Certifying the spin gap of a C₁₂H₁₂ dication with one pentagon in the Hubbard model

The neutral parent is C₁₂H₁₂, with the SMILES [CH2]C([CH2])=CC(C=C)=C1C=CC=C1. Its 12 carbons, numbered in that order, have one π orbital each, and the 12 bonds are 1–2–3, 4–5–6–7, 8–9–10–11–12, 2–4, 5–8 and 8–12. The Hamiltonian is H = −t Σ hᵢⱼ + U Σ nᵢ↑nᵢ↓, where hᵢⱼ = Σσ (c†ᵢσ cⱼσ + h.c.) hops along a bond. Here t = 1 and U = 3, so energies are in units of t.

For 10 π electrons in this finite lattice model, E(S) is the lowest energy with total spin S. Which spin lies lowest, and by how much?

Bounds are rounded outwards (lower ones down, upper ones up). Gaps and ratios come from the rounded numbers.

The Hückel levels are −2.272, −1.843, −1.455, −0.796, −0.618, −0.328, 0, 0.528, 1.282, 1.618, 1.698 and 2.187, so 10 free electrons close a shell below a gap of 0.290. Atom by atom, the frontier orbitals are (0, 0, 0, 0, 0, 0, 0, 0, 0.60, 0.37, −0.37, −0.60) at −0.618 and (0.29, 0.09, 0.29, −0.54, −0.27, 0.10, 0.30, 0.35, 0.19, −0.29, −0.29, 0.19) at −0.328. The table has the first four of the six possible spins.

S | multiplets | free electrons | E(S) ≤ (Lanczos vector)
0 | 169,884 | −13.97 | −9.2556
1 | 283,140 | −13.68 | −9.2419
2 | 141,570 | −12.88 | −9.0861
3 | 30,030 | −10.90 | −7.9903

The trial states suggest Δ = E(1) − E(0) ≈ 0.0137, but a positive lower bound on Δ needs a lower bound on E(1) above −9.2556. We minimize ⟨H⟩ over moments for which ⟨A†B⟩ is a positive semidefinite matrix, and verify the dual solution in interval arithmetic. The sector enters as ⟨A†Z⟩ = 0 for Z = Σnᵢ − 10 and the total Sᶻ − S and S⁺, which annihilate a multiplet's top state. Moments are averaged over the four permutations of the atoms that preserve H. Rung 0 draws A and B from 1, cᵢσ, nᵢ, nᵢ↑nᵢ↓, cᵢ↑cᵢ↓ and the spins Sᵢ, and each later rung adds a family, all together with adjoints, spin-rotated images and i ↔ j.

rung | added | moments | seconds | E(0) ≥ | E(1) ≥ | Δ ≥ | Δ ≤
0 | – | 295 and 538 | 0.6 | −13.9055 | −13.6757 | −4.4201 | 4.6636
1 | nᵢ↓cᵢ↑ on the 12 atoms | 412 and 772 | 0.9 | −10.5937 | −10.4237 | −1.1681 | 1.3518
2 | Sᶻᵢcⱼ↑ + S⁻ᵢcⱼ↓ on the 12 bonds | 810 and 1597 | 3.9 | −9.8357 | −9.7644 | −0.5088 | 0.5938
3 | Sᶻᵢcₖ↑ + S⁻ᵢcₖ↓ on the 15 pairs i, k two bonds apart | 1575 and 3298 | 22 | −9.6691 | −9.6222 | −0.3666 | 0.4272
4 | c†ᵢσ cⱼσ′ and cᵢσ cⱼσ′ on the 12 bonds | 1967 and 4323 | 50 | −9.6652 | −9.6144 | −0.3588 | 0.4233

No rung proves Δ > 0: the last leaves 0.3725 between the bounds on E(1), which is 27 times the expected gap. The differences of each rung's two lower bounds, 0.1700, 0.0713, 0.0469 and 0.0508 from rung 1 on, are only estimates. At rung 2, a rotation-invariant mixture with only ⟨S²⟩ ≥ 2 has 810 moments and gives E(1) ≥ −9.8357, a loss of 0.0713. Keeping Sᶻ = 1 but dropping the condition on S⁺ gives −9.7644, with no loss at these digits.

Some uncertified moments at rung 4, beside the symmetry-averaged trial states', are:

moment | S = 0, optimum | S = 0, trial | S = 1, optimum | S = 1, trial
⟨Sᶻ₁⟩ | 0.000 | 0.000 | 0.175 | 0.027
⟨Sᶻ₂⟩ | 0.000 | 0.000 | −0.016 | 0.0003
⟨Sᶻ₄⟩ | 0.000 | 0.000 | 0.083 | 0.192
⟨Sᶻ₅⟩ | 0.000 | 0.000 | 0.009 | −0.042
⟨Sᶻ₆⟩ | 0.000 | 0.000 | 0.004 | 0.018
⟨Sᶻ₇⟩ | 0.000 | 0.000 | 0.050 | −0.030
⟨Sᶻ₈⟩ | 0.000 | 0.000 | 0.051 | 0.092
⟨Sᶻ₉⟩ | 0.000 | 0.000 | 0.150 | 0.232
⟨h₁₂⟩ | 1.072 | 0.976 | 1.052 | 1.111
⟨h₂₄⟩ | 0.880 | 1.034 | 0.904 | 0.798
⟨h₄₅⟩ | 1.023 | 0.975 | 1.021 | 1.115
⟨h₅₆⟩ | 0.914 | 0.864 | 0.925 | 0.775
⟨h₅₈⟩ | 0.920 | 0.984 | 0.905 | 0.941
⟨h₆₇⟩ | 1.385 | 1.425 | 1.368 | 1.482
⟨h₈₉⟩ | 0.882 | 0.843 | 0.886 | 0.900
⟨h₉,₁₀⟩ | 1.030 | 1.000 | 1.008 | 0.929
electrons per orbital at −0.796 | 1.571 | 1.674 | 1.525 | 1.713
electrons per orbital at −0.618 | 1.138 | 0.988 | 1.087 | 0.995
electrons per orbital at −0.328 | 0.713 | 0.291 | 0.736 | 0.998
electrons per orbital at 0.000 | 0.569 | 1.000 | 0.660 | 0.177

For other values of U the first rungs give these lower bounds on Δ.

U | E(0) ≤ | E(1) ≤ | difference | rung 1 | rung 2
1 | −11.907 | −11.819 | 0.088 | −0.159 | −0.013
2 | −10.318 | −10.357 | −0.039 | −0.774 | −0.350
4 | −8.457 | −8.440 | 0.017 | −1.472 | −0.628
8 | −6.668 | −6.653 | 0.015 | −2.163 | −0.879
16 | −5.462 | −5.451 | 0.011 | −2.593 | −1.021